Raising a 2-RDM bound without knowing the answer: one N=O bond and two lone pairs of nitrosomethane with its C–N–O angle at 95°

Nitrosomethane (CH₃NO, SMILES CN=O), with its C–N–O angle set to 95°. Its heavy atoms lie in the xy plane. Bond lengths in Å: N–O 1.21. We keep 8 electrons in 6 localized RHF/cc-pVDZ orbitals, and freeze the other 16. Filled in the mean field: 1 = σ(N–O), 2 = sp(O), 3 = πz(N–O), 4 = p(O). Empty: 5 = πz*(N–O), 6 = σ*(N–O).

H = Σ h_pq E_pq + ½ Σ (pq|rs)(E_pq E_rs − δ_qr E_ps), where E_pq = a_p†a_q + b_p†b_q, and a and b annihilate up and down electrons. Our bounds are for this finite model, defined by these rounded integrals, with h_pq = h_qp, (pq|rs) = (qp|rs) = (rs|pq) and all others zero. Repulsion integrals under 3 were replaced by their mean field. All energies are in millihartree.
h11 = −5777, h22 = −5409, h33 = −4572, h44 = −5135, h55 = −3969, h66 = −4148, h12 = −371, h14 = −29, h16 = 728, h24 = −3, h26 = 101, h35 = 781, h46 = −13
(11|11) = 928, (11|22) = 566, (11|33) = 642, (11|44) = 662, (11|55) = 616, (11|66) = 804, (22|22) = 876, (22|33) = 567, (22|44) = 753, (22|55) = 510, (22|66) = 570, (33|33) = 579, (33|44) = 579, (33|55) = 560, (33|66) = 603, (44|44) = 807, (44|55) = 518, (44|66) = 621, (55|55) = 608, (55|66) = 617, (66|66) = 769
(12|12) = 19, (13|13) = 68, (14|14) = 53, (15|15) = 25, (16|16) = 200, (23|23) = 66, (24|24) = 127, (25|25) = 59, (26|26) = 48, (34|34) = 25, (35|35) = 178, (36|36) = 32, (45|45) = 16, (46|46) = 34, (56|56) = 40
(11|12) = 28, (11|14) = 6, (11|16) = −42, (11|26) = −79, (11|35) = −30, (11|46) = 4, (22|12) = −3, (22|14) = 3, (22|16) = −159, (22|24) = 3, (22|26) = 65, (22|35) = −204, (33|12) = 22, (33|14) = 4, (33|16) = −48, (33|26) = −34, (33|35) = −57, (44|12) = 36, (44|16) = −167, (44|26) = −9, (44|35) = −169, (44|46) = 4, (55|12) = 6, (55|14) = 4, (55|16) = 20, (55|26) = −39, (55|35) = 26, (66|12) = 12, (66|14) = 4, (66|16) = −16, (66|26) = −58, (66|35) = −10, (66|46) = 4
(12|16) = −32, (12|26) = −19, (12|35) = −22, (13|23) = 32, (13|25) = −34, (13|36) = −6, (13|56) = 45, (14|24) = 48, (14|46) = −37, (15|23) = −17, (15|25) = 9, (15|36) = 27, (15|56) = 6, (16|26) = −19, (16|35) = 146, (23|25) = −61, (23|36) = −18, (23|56) = 15, (24|46) = −31, (25|36) = 10, (25|56) = −20, (26|35) = −26, (34|45) = −19

We want a good lower bound on the energy E of the lowest singlet, and will compare with a trial state only at the end. The variational 2-RDM (two-electron reduced density matrix) lower bound, or bootstrap, is a semidefinite program. Its unknowns are the one- and two-body moments (expectation values), and it minimizes ⟨H⟩ under conditions that the true state meets. The moments that it finds, the minimizer, need not be those of any state. They can be taken real, and averaged over spin rotations and the changes of orbitals' signs that leave H unchanged. We start with the sum rules ⟨N⟩ = 8, ⟨E_pq N⟩ = 8⟨E_pq⟩ and ⟨S²⟩ = 0, and with ⟨O†O⟩ ≥ 0 for every O that removes two electrons (the P condition), adds two (Q) or moves one (G). At each step we try further conditions, going on to larger ones, up to a limit, if none gains much. We shortlist them by their results, and from that list keep the cheapest that gains at least two thirds as much as the best.

For orbital 1, say, α1 = a1†a1, β1 = b1†b1, α1′ = 1 − α1, n1 = E11, m1 = 2 − n1, S1 is its spin, and z1, s1 and d1 project on zero, single and double occupation. Numbers are computed in floating point unless they are called proved. Proved bounds are rounded outwards. Unproved energies and gains can be off by 1 in their last digit, as we round them so that they add up. Working uses the printed numbers, an expectation value given without working uses the unrounded moments, and a 0 may be a small number rounded.

Step 1. P, Q and G give −24321.551. We show a few of the moments, rounded, in units of 10⁻⁵.
moment | meaning | minimizer
n5 | electrons in πz*(N–O) | 9400
m3 | holes in πz(N–O) | 9160
n6 | electrons in σ*(N–O) | 2588
m3n5 | holes in πz(N–O) times electrons in πz*(N–O) | 16959
m1n6 | holes in σ(N–O) times electrons in σ*(N–O) | 3374
n5n6 | electrons in πz*(N–O) times electrons in σ*(N–O) | 1886
S3·S5 | spin correlation of πz(N–O) and πz*(N–O) | −911
S1·S6 | spin correlation of σ(N–O) and σ*(N–O) | −717
S1·S3 | spin correlation of σ(N–O) and πz(N–O) | −444
E53² | a pair from πz(N–O) to πz*(N–O) | −37659
E61E53 | electrons from σ(N–O) to σ*(N–O) and from πz(N–O) to πz*(N–O) | −20036
E61² | a pair from σ(N–O) to σ*(N–O) | −14071

Erdahl's T1 condition is ⟨O†O + OO†⟩ ≥ 0 for any sum O of products of three annihilators. The three-body terms cancel. T2 is like T1, but for products of a creator followed by two annihilators. The negative eigenvalues of the whole T1 matrix, over spin orbitals, add up to −1687 in those units, with most weight on products of the orbitals 356 (14%), 135 (14%), 156 (12%) and 166 (8%). Those of T2 add up to −14118, led by 5†35 (5%), 3†35 (5%), 3†16 (4%) and 3†15 (4%).

To find the numbered tests, we scan thousands of simple inequalities at the minimizer, and pick a few that it breaks, favouring short ones with a large estimated gain.

(1) The spin of σ(N–O) can couple to p(O) only while that holds one electron, and S1·S4 is −¾ in a singlet and ¼ in a triplet. So S1·S4 ≤ ¼ s4.
⟨¼ s4 − S1·S4⟩ = ¼(16) − 22 = −18, which is impossible.

(2) An odd number of electrons in πz*(N–O) leaves a net spin. With Y = n5 − 1 and T = 2 S4 + S5, Y + 2Tz is odd, so its square is at least 1, and averaging over rotations gives 3Y² + 4T² ≥ 3.
⟨Y²⟩ = ⟨1 − n5 + 2 d5⟩ = 100000 − 9400 + 2(3997) = 98594
⟨T²⟩ = ⟨3 s4 + ¾ s5 + 4 S4·S5⟩ = 3(16) + ¾(1406) + 4(−33) = 970.5
⟨3Y² + 4T² − 3⟩ = 3(98594) + 4(970.5) − 300000 = −336, which is impossible.

T2′ extends T2 by letting each of its two squares add its own single annihilators, on any of the same orbitals, to O. Braces limit O to some orbitals. Three sets in braces give the orbitals for each of O's three factors. Doublet or quartet limits O to that spin. We can ask that a few orbitals have a positive reduced density matrix, with only the electron numbers and spins that the other orbitals can complete. Its higher moments are new unknowns, shared with any other condition on those orbitals.
A condition's cost is its number of Lagrange multipliers: one for an equation or inequality, and r(r + 1)/2 for each spin block with r rows, which makes 2034 for P, Q and G. Its least eigenvalue is that of its matrix at the current minimizer, in the moments' units, with a row for each distinct product of operators. Its gain is the rise in the bound when we add it and solve again. A density matrix has a row for each allowed state. Higher moments are chosen to make the least eigenvalue as large as possible, even where kept conditions share them.
To search for good orbitals for a type of condition, we estimate the gains of many choices, solve with up to three of the most promising, and list the best. Other candidates may just take the orbitals of a numbered test. In all we solve with 15 conditions, and list 7.
condition | cost | least eigenvalue | gain
density matrix of {1,4} | 15 | −8.7 | 0.034
(1) for every choice of orbitals | 30 | – | 0.030
(2) for every choice of orbitals | 30 | – | 0.021
T2 on {3,5}†{1}{2,6} | 46 | −74 | 0.128
quartet T1 on {1,2,3,4,5} | 55 | 62 | 0.000
T2′ on {1,4} | 81 | −22 | 0.023
density matrix of {1,2,6} | 91 | −5.5 | 0.336
We keep the density matrix of {1,2,6}, and the bound rises to −24321.215.

Step 2. The unit is now 10⁻⁴. From here on we mostly pick moments that have changed a lot, or that a test below depends on.
moment | meaning | last minimizer | minimizer
z4 | p(O) empty | 7 | 8
S4·S5 | spin correlation of p(O) and πz*(N–O) | −3 | −6
S5·S6 | spin correlation of πz*(N–O) and σ*(N–O) | −38 | −35
E21 | an electron from σ(N–O) to sp(O) | 67 | 70
E53 | an electron from πz(N–O) to πz*(N–O) | 590 | 584

The negative eigenvalues of T1 add up to −175, led by 356 (19%), 135 (15%), 156 (12%) and 155 (7%). Those of T2 add up to −1364, led by 3†35 (6%), 5†35 (6%), 3†15 (5%) and 5†36 (4%).

(3) W = S4·S5 − 3 S1·S4 vanishes unless p(O) has an unpaired electron. If only orbital 5 has one too, W ≥ −¾, and if only 1 has, W ≥ −¾. If both have, W is −½ in the quartet and ½ ± ½√13 in the doublets. So, rounding down, W ≥ −(11/8) s4.
⟨(11/8) s4 + S4·S5 − 3 S1·S4⟩ = (11/8)(3) + (−6) − 3(3) ≈ −10.9, which is impossible.

(4) The spin of p(O) can't pair fully with πz(N–O) and πz*(N–O) at once. They have spin j ≤ 1, and its product with a spin ½ is at least −(j + 1)/2. So S4·(S3 + S5) ≥ −s4.
⟨s4 + S3·S4 + S4·S5⟩ = 3 + (−1) + (−6) = −4, which is impossible.

We solve with 17 conditions, and list 9.
condition | cost | least eigenvalue | gain
(3) alone | 1 | – | 0.045
T2 on {3,5}†{1}{2,6} | 46 | −7.3 | 0.120
(4) for every choice of orbitals | 60 | – | 0.050
T2′ on {4,5} | 81 | −2.3 | 0.033
density matrix of {1,4,6} | 91 | −0.64 | 0.137
(3) for every choice of orbitals | 120 | – | 0.049
T2 on {3,5}†{1,6}{3,5} | 172 | −22 | 0.261
quartet T1 | 210 | 0.76 | 0.000
T2′ on {1,2,6}†{3,5}{3,5} | 259 | −24 | 0.201
We keep T2 on {3,5}†{1,6}{3,5}, and the bound rises to −24320.954.

Step 3.
moment | meaning | last minimizer | minimizer
z3 | πz(N–O) empty | 389 | 371
S1·S3 | spin correlation of σ(N–O) and πz(N–O) | −41 | −49
S4·S5 | spin correlation of p(O) and πz*(N–O) | −6 | −11
E51E63 | electrons from σ(N–O) to πz*(N–O) and from πz(N–O) to σ*(N–O) | 296 | 283
E54E43 | electrons from p(O) to πz*(N–O) and from πz(N–O) to p(O) | 0 | 6

The negative eigenvalues of T1 add up to −96, led by 456 (17%), 156 (13%), 356 (10%) and 166 (8%). Those of T2 add up to −1001, led by 3†35 (5%), 5†35 (4%), 6†36 (4%) and 6†56 (3%).

(5) This tests the amplitude for moving an electron from πz(N–O) to πz*(N–O) with the T2 operators u = b4†a4a5 and v = b4†a3a4, writing (u,v) for ⟨u†v + vu†⟩.
(u,u) = ⟨α4β4′α5 + α4′β4α5′⟩ = ⟨½ m4 − z4 + ⅔ S4·S5⟩ = ½(25) − 8 + ⅔(−11) ≈ −2.8, which is already impossible
(v,v) = ⟨α3α4β4′ + α3′α4′β4⟩ = ⟨½ m4 − z4 + ⅔ S3·S4⟩ = ½(25) − 8 + ⅔(−2) ≈ 3.2
(u,v) = ⟨a5†a3α4′ − a5†a3β4′⟩ = ⟨−⅙ E53m4 + ⅓ E54E43⟩ = −⅙(−11) + ⅓(6) ≈ 3.8
For O = 2u − v, (O,O) = 4(−2.8) + 3.2 − 4(3.8) = −23.2, which is impossible.

We solve with 11 conditions, and list 5.
condition | cost | least eigenvalue | gain
quartet T1 on {1,2,3,4,5} | 55 | 11 | 0.000
T2′ on {4,5} | 81 | −3.4 | 0.046
(5) for every choice of orbitals | 120 | – | 0.152
density matrix of {1,3,5,6} | 507 | −0.67 | 1.197
T2′ on {1,6}†{3,5}{1,2,6} | 673 | −10 | 0.308
We keep the density matrix of {1,3,5,6}, and the bound rises to −24319.757.

Step 4. The unit is now 10⁻⁵.
moment | meaning | last minimizer | minimizer
m4 | holes in p(O) | 247 | 110
S3·S4 | spin correlation of πz(N–O) and p(O) | −15 | −12
S4·S5 | spin correlation of p(O) and πz*(N–O) | −111 | −8
E51² | a pair from σ(N–O) to πz*(N–O) | −502 | −1764
E31E65 | electrons from σ(N–O) to πz(N–O) and from πz*(N–O) to σ*(N–O) | −4503 | −4213

The negative eigenvalues of T1 add up to −220, led by 356 (34%), 155 (9%), 166 (8%) and 235 (7%). Those of T2 add up to −3367, led by 3†35 (8%), 5†35 (7%), 5†36 (5%) and 3†15 (4%).

(6) This tests the amplitude for moving an electron from πz(N–O) to πz*(N–O) with the T2 operators u = b4†a3a4 and v = b4†a4a5.
(u,u) = ⟨α3α4β4′ + α3′α4′β4⟩ = ⟨½ m4 − z4 + ⅔ S3·S4⟩ = ½(110) − 49 + ⅔(−12) = −2, which is already impossible
(v,v) = ⟨α4β4′α5 + α4′β4α5′⟩ = ⟨½ m4 − z4 + ⅔ S4·S5⟩ = ½(110) − 49 + ⅔(−8) ≈ 0.7
(u,v) = ⟨a5†a3α4′ − a5†a3β4′⟩ = ⟨−⅙ E53m4 + ⅓ E54E43⟩ = −⅙(−45) + ⅓(7) ≈ 9.8
For O = u − v, (O,O) = −2 + 0.7 − 2(9.8) = −20.9, which is impossible.

We solve with 26 conditions, and list 12. From a long list like this one we also drop some at random, but never the best of all.
condition | cost | least eigenvalue | gain
(6) with any coefficients | 3 | −10 | 0.029
T2 on {4}†{4}{3,5} | 13 | −10 | 0.029
T2′ on {2,4} | 81 | −6.5 | 0.009
quartet T1 | 210 | 10 | 0.000
density matrix of {1,2,5,6} | 507 | −1.8 | 0.626
T2′ on {3,4,5} | 606 | −11 | 0.029
T2′ on {1,6}†{3,5}{1,2,6} | 673 | −3.6 | 0.002
T1 on {1,2,3,5,6} | 875 | −58 | 0.089
all of T1 | 2695 | −68 | 0.204
T2′ on {1,2,3,5} | 2928 | −33 | 0.082
T2 on {1,2,3,6}†{1,5,6}{1,2,3,5} | 3906 | −125 | 0.319
T2′ on {1,2,3,5,6}†{3,5,6}{1,3,5,6} | 4120 | −178 | 0.745
The last addition has cut the gain of T2′ on {1,6}†{3,5}{1,2,6} from 0.308 to 0.002. We keep the density matrix of {1,2,5,6}, and the bound rises to −24319.131.

Step 5. The unit is now 10⁻⁴.
moment | meaning | last minimizer | minimizer
n6 | electrons in σ*(N–O) | 256 | 248
S2·S6 | spin correlation of sp(O) and σ*(N–O) | −15 | −12
S3·S5 | spin correlation of πz(N–O) and πz*(N–O) | −100 | −104
E61E35 | electrons from σ(N–O) to σ*(N–O) and from πz*(N–O) to πz(N–O) | 510 | 490
E62E35 | electrons from sp(O) to σ*(N–O) and from πz*(N–O) to πz(N–O) | −218 | −199

The negative eigenvalues of T1 add up to −8, led by 166 (20%), 356 (16%), 256 (13%) and 156 (10%). Those of T2 add up to −149, led by 3†16 (5%), 2†23 (5%), 3†26 (4%) and 3†35 (4%).

We solve with 9 conditions, and list 6.
condition | cost | least eigenvalue | gain
density matrix of {1,3,4,5} | 507 | −0.12 | 0.073
all of T1 | 2695 | −1.5 | 0.041
T2′ on {1,3,4,5} | 2928 | −1.0 | 0.021
quartet T2 | 4095 | −2.7 | 0.120
T2′ on {1,2,3,5,6}†{3,5,6}{1,3,5,6} | 4120 | −1.8 | 0.235
T2 on {1,2,3,5,6}†{1,2,3,6}{1,2,3,5,6} | 8535 | −3.0 | 0.208
We keep T2′ on {1,2,3,5,6}†{3,5,6}{1,3,5,6}, and the bound rises to −24318.896.

We stop here, as the conditions' gains have become small next to their total so far.

How much is still missing? The bound has risen by 2.655, while the sum of T2's negative eigenvalues, in units of 10⁻⁴, has gone from −1412 to −101. But that sum can't see what T2 itself misses, so a small one doesn't mean a small gap. To know, we need an upper bound.
A configuration lists the number of electrons in each orbital. The upper bound comes from a trial state, here the lowest singlet eigenvector, at −24318.600. Its main configurations, with their weights rounded down, are 222200 94.3%, 220220 3.4%, 121211 1.1%, 022202 0.38%, 221210 0.28%, 211211 0.15%. So the gap was 2.951 and is now 0.296, with 90% of it closed.

These five additions cost 5397. Leaving out each addition in turn would lose 0.000, 0.000, 0.214, 0.116 and 0.235. So T2 on {3,5}†{1,6}{3,5}, for one, could now be dropped. For comparison, P, Q and G would leave 1.621 with all of T1 at a cost of 2695, or 0.071 with all of T2′ at a cost of 30201.

For the conditions that we kept, the Lagrange multipliers write H as a constant plus terms with nonnegative expectation values (a sum-of-squares certificate, too long to print). Rounding them and the trial state, checking in exact arithmetic and rounding the result outwards proves −24318.897 ≤ E ≤ −24318.599.
Evaluating the certificate in the trial state shows where the remaining gap is, rounded so as to add up: 0.028 in P, 0.047 in Q, 0.090 in G, 0.009 in the density matrix of {1,3,5,6}, 0.002 in the density matrix of {1,2,5,6} and 0.120 in T2′ on {1,2,3,5,6}†{3,5,6}{1,3,5,6}. The other conditions have under 0.001 each.